Weighted clusters for the spin-1/2 Heisenberg model on the J₁–J₂ body-centred cubic lattice, J = (1, 0.2)

Spins 1/2 sit on the infinite J₁–J₂ body-centred cubic lattice. Its 3D cell has one site (A), and A(1,0,0) is A shifted by (1,0,0) cells. Each cell's seven bonds form two symmetry classes:
class 1, J₁ = 1: A–A(1,0,0), A–A(0,1,0), A–A(0,0,1), A–A(1,1,1) (first neighbours, making a connected net)
class 2, J₂ = 0.2: A–A(1,1,0), A–A(1,0,1), A–A(0,1,1) (second neighbours, making separate nets)
H = Σ J Sᵢ·Sⱼ counts each bond once, with ħ = 1. Bound the ground-state energy per site, e.

Bounds are rounded outwards (lower ones down, upper ones up), and a tiny safety margin can shift even round values. Unless stated otherwise, gaps and percentages come from the printed numbers.

Let c₁, c₂ be the means of ⟨S·S⟩ over each class. Then e = 4c₁ + 0.6 c₂. Adding angular momenta shows 8c₁ ≥ −5/2 on an eight-arm star and 6c₁ + 3c₂ ≥ −7/4 on a triangular bipyramid (A, A(1,0,0), A(0,−1,−1), A(0,−1,0), A(0,0,−1)). Multiplying by 0.35 and 0.2 and summing gives e ≥ −1.2250.

Any state bounds e from above. These repeat a unit along the given cell vectors, perhaps with commuting or disjoint gates on top, so that interval arithmetic can evaluate them on the infinite lattice.
optimized unit | repeated by | e ≤
two unentangled spins | (1,1,0) (1,0,1) (0,1,1) | −0.85 + 10⁻⁶
two spins with 14 commuting gates exp(−iθSᶻSᶻ), one a bond, in local axes | (1,1,0) (1,0,1) (0,1,1) | −0.9933
one 16-site cluster | (2,2,0) (2,0,2) (0,2,2) | −0.9268
one 16-site cluster joined by four 4-site gates | (2,2,0) (2,0,2) (0,2,2) | −0.9667

For Anderson's cluster bound, spread one cell's total couplings, 4 for c₁ and 0.6 for c₂, over the matching terms in a cluster, to make an operator W. Averaged over its symmetry copies, ⟨W⟩ = e in the ground state, so e ≥ λ for its lowest eigenvalue λ. The weights can be tuned, and other terms added with weights that cancel over equivalent places, since neither changes that average. These are six of 50 clusters tried with tuned weights, each the best trade-off of bound and simplicity in its size range, except V, picked as a weaker contrast:
I, a triangle with two of its 25 neighbours: A, A(1,0,0), A(0,0,−1), A(−1,0,0), A(0,0,1)
II, A with six of its 14 neighbours: A, A(0,−1,0), A(0,0,−1), A(1,1,1), A(0,1,0), A(0,0,1), A(−1,−1,−1)
III, A with eight of its 14 neighbours: A, A(1,0,0), A(−1,0,0), A(0,1,0), A(0,−1,0), A(0,0,1), A(0,0,−1), A(1,1,1), A(−1,−1,−1)
IV, a triangle with ten of its 25 neighbours: A, A(1,0,0), A(0,0,−1), A(1,0,1), A(−1,0,−1), A(−1,0,0), A(0,0,1), A(0,1,0), A(0,−1,0), A(1,1,1), A(−1,−1,−1), A(2,0,1), A(−1,0,−2)
V, a class-2 square with nine of its 34 neighbours: A, A(1,1,0), A(1,0,−1), A(0,−1,−1), A(0,0,−1), A(0,1,0), A(1,1,−1), A(−1,−1,−1), A(0,−1,−2), A(−1,0,−1), A(0,1,−1), A(0,0,−2), A(−1,−1,−2)
VI, a class-2 square with ten of its 34 neighbours and two further sites: A, A(1,1,0), A(1,0,−1), A(0,−1,−1), A(1,0,0), A(0,0,−1), A(2,0,1), A(−1,0,−2), A(2,0,0), A(1,−1,0), A(1,0,1), A(−1,0,−1), A(0,1,−1), A(0,0,−2), A(2,1,1), A(−1,−1,−2)

The table has certified lower bounds on e, with the number of free weights in brackets. The gap is from a row's best bound to the best trial state's energy, relative to that energy's magnitude, 0.9933.
cluster | sites | bonds by class | equal weights | tuned weights | added pair terms | added four-site terms | gap | seconds
I | 5 | 4+2 | −1.3501 | none free | none free | none free | 36% | <0.1
II | 7 | 6+6 | −1.1834 | none free | none free | none free | 19% | <0.1
III | 9 | 8+12 | −1.1001 | none free | none free | none free | 11% | 0.1
IV | 13 | 18+16 | −1.1758 | −1.0965 (12) | −1.0744 (22) | not run | 8.2% | 2
V | 13 | 24+16 | −1.2302 | −1.1001 (3) | −1.1001 (5) | −1.1001 (66) | 11% | 2
VI | 16 | 24+23 | −1.1732 | −1.0776 (6) | −1.0652 (10) | not run | 7.2% | 16
On VI, tuned weights close 53% of the gap from −1.1732 and added pair terms 6.9%.

Number the sites of VI from 1 to 16. Each row's terms share its weight evenly.
for | terms | equal weight | mean in a ground state of that W | tuned weight
c₁ | 1–5, 1–6, 2–5, 2–6, 3–5, 3–6, 4–5, 4–6 | 4/3 | −0.304 | 1.837
c₁ | 5–9, 5–10, 5–11, 5–15, 6–12, 6–13, 6–14, 6–16 | 4/3 | −0.307 | 2.07
c₁ | 7–9, 7–10, 7–11, 7–15, 8–12, 8–13, 8–14, 8–16 | 4/3 | −0.374 | 0.093
c₂ | 1–2, 1–4, 2–3, 3–4 | 12/115 | 0.250 | 0.447
c₂ | 1–11, 1–12, 2–13, 2–15, 3–9, 3–14, 4–10, 4–16 | 24/115 | 0.223 | 0.059
c₂ | 5–6 | 3/115 | 0.193 | −0.5
c₂ | 5–7, 6–8 | 6/115 | 0.212 | 0.087
c₂ | 9–10, 9–15, 10–11, 11–15, 12–13, 12–16, 13–14, 14–16 | 24/115 | 0.250 | 0.507
Equal weights let c₁ be −0.374 on 7–9 but −0.304 on the equivalent 1–5. Tuning gives these two terms the weights 0.012 and 0.23, and both means become −0.303 in a mixture of the tuned W's lowest states. For total Sᶻ = 1, 2, 3, 4, 5, W's lowest levels are −1.0776, −1.0776, −1.0776, −1.0776, −1.0718, and no other sector goes below the least of them. With these rounded weights, interval Cholesky factorization proves W ≥ −1.0777, so e ≥ −1.0777. The table's −1.0776 comes from a separate certificate, with the weights tuned to seven decimals.

That optimum still tells apart operators that the lattice makes equivalent. Added terms equalize the sets (a), (b) and (c) in turn.
set | added terms | mean just before its turn | weight
(a) | S·S on 1–3, 2–4 | 0.250 | 0.289
(a) | S·S on 1–10, 1–13, 1–15, 1–16, 2–9, 2–11, 2–12, 2–14, 3–10, 3–13, 3–15, 3–16, 4–9, 4–11, 4–12, 4–14 | 0.240 | −0.578
(a) | S·S on 9–11, 10–15, 12–14, 13–16 | 0.250 | 0.289
(b) | S·S on 1–7, 1–8, 2–7, 2–8, 3–7, 3–8, 4–7, 4–8 | −0.252 | −0.514
(b) | S·S on 5–12, 5–13, 5–14, 5–16, 6–9, 6–10, 6–11, 6–15 | −0.221 | 0.514
(c) | S·S on 5–8, 6–7 | 0.208 | −0.14
(c) | S·S on 9–14, 10–16, 11–12, 13–15 | 0.238 | 0.14
The eight earlier weights are now 2.236, 1.853, −0.089, 0.522, −0.106, 0.264, −0.676, 0.596. With this rounding, W ≥ −1.0653, so e ≥ −1.0653, a gain of 0.0124. With unrounded weights, the three steps bring 36%, 47% and 17% of the gain. The table's −1.0652 comes from a separate certificate, with the weights tuned to seven decimals.

The best lower bound is the table's entry for VI with added pair terms, whose certificate isn't printed. So −1.0652 ≤ e ≤ −0.9933, which is 0.1433 to 0.2152 below the unentangled state's −0.85.
uncertified mean | optimum of cluster VI | best trial state | difference × coefficient in e
c₁ | −0.3008 | −0.2829 | 0.0716
c₂ | 0.2301 | 0.2305 | 0.0002
The last column adds up to 0.0718, which differs from cluster VI's gap of 0.0719 owing to rounding.

Retuning cluster IV, without added terms, at other values of J₂ gives these bounds, beside its uncertified means:
J₂ | e ≥ | c₁ | c₂
−0.4 | −1.5360 | −0.31 | 0.25
−0.2 | −1.3889 | −0.31 | 0.24
0 | −1.2424 | −0.31 | 0.24
0.4 | −0.9541 | −0.30 | 0.21
0.6 | −0.8744 | −0.19 | −0.06
1 | −1.2427 | −0.06 | −0.34
Used as a trial state at another J₂, the original ground state has energy e + (3c₂)(J₂ − 0.2), which can't be below that row's bound. Since e ≤ −0.9933, J₂ = 0.6 gives c₂ ≥ (−0.8744 + 0.9933)/1.2 ≥ 0.099.